20 electrons in a three-dimensional parabolic dot

N = 20 electrons have H = Σ½(pᵢ² + rᵢ²) + ΣV(rᵢⱼ) on ℝ³, in oscillator units, with V = 10/r for each of 190 pair distances r. This is Hooke's atom with ω = 1/100 in atomic units. E is the ground-state energy.

Bounds are rounded outwards (lower ones down, upper ones up), and the constants in the Onsager bound in the safe direction; a tiny safety margin can shift even round values. Gaps come from the printed numbers.

Filling shells gives 2 × 1.5 + 6 × 2.5 + 12 × 3.5 = 60 for V = 0, of which 58.5 is internal. Keeping fractions x of the internal kinetic energy and y of the trap leaves 58.5√(xy).

Tangent: convexity in r² gives 1/r ≥ 3/(2 × 5.9) − r²/(2 × 5.9³). Over 190 pairs that uses 20 × 10/5.9³ = 0.97381 of the trap, so E ≥ 1.5 + 58.5√0.02619 + 2850/5.9, at least 494.01.

Pairs: give them 0.9 of the kinetic energy and 0.99 of the trap, as 1.8p²/20 + 0.99r²/40 + 10/r each. Its levels are certified to be at least 2.6386 if even and 2.6439 if odd, and the Young diagram [2¹⁰] allows the most even pairs, (190 − 80)/2 = 55. So E ≥ 1.5 + 58.5√(0.1 × 0.01) + 55 × 2.6386 + 135 × 2.6439 ≥ 505.39. Giving them everything, as Hall and Post do, yields 506.19, which is better.

Onsager: centre a countercharge 20 on the centre of mass, ρ = 0, filling a ball of radius 5.9. Its potential is at least 30(1 − ρ²/104.43)/5.9, and its self-energy is 240/5.9. Spreading each electron in a ball of radius 5.9/∛20 costs at most 0.9∛20/5.9. As field energy is positive, ΣV + 0.973810 × ½Σρᵢ² ≥ 10 × (61.0169 − 8.2813) up to rounding, so E ≥ 1.5 + 58.5√0.026190 + 527.3560, at least 538.32.

From above, take the closed-shell determinant at internal frequency Ω. By relative quanta q, with 1/r in units of √(Ω/2π):
q | pairs | ⟨1/r⟩ | product
0 | 185/8 | 2 | 46.250
1 | 90 | 4/3 | 120.000
2 | 105/4 | 7/6 | 30.625
3 | 45 | 1 | 45.000
4 | 45/8 | 11/12 | 5.156
The sum is 247.031, so the energy is 1.5 + 29.25(Ω + 1/Ω) + 985.511√Ω, and Ω = 0.15 gives E ≤ 582.58.

Relative to the shift 582.58 − 60, the gaps are 17% for the tangent, 15% for pairs and 8.5% for Onsager, so 538.32 ≤ E ≤ 582.58.

For other N:
N | free | tangent point | tangent bound | radius | Onsager | Ω | upper
10 | 25 | 4.75 | 149.68 | 4.7 | 156.24 | 0.2 | 176.06
19 | 56.5 | 5.8 | 452.64 | 5.8 | 491.90 | 0.15 | 533.85
21 | 64.5 | 6 | 536.99 | 6 | 586.59 | 0.15 | 633.88
40 | 150 | 7.4 | 1599.44 | 7.4 | 1797.93 | 0.12 | 1897.07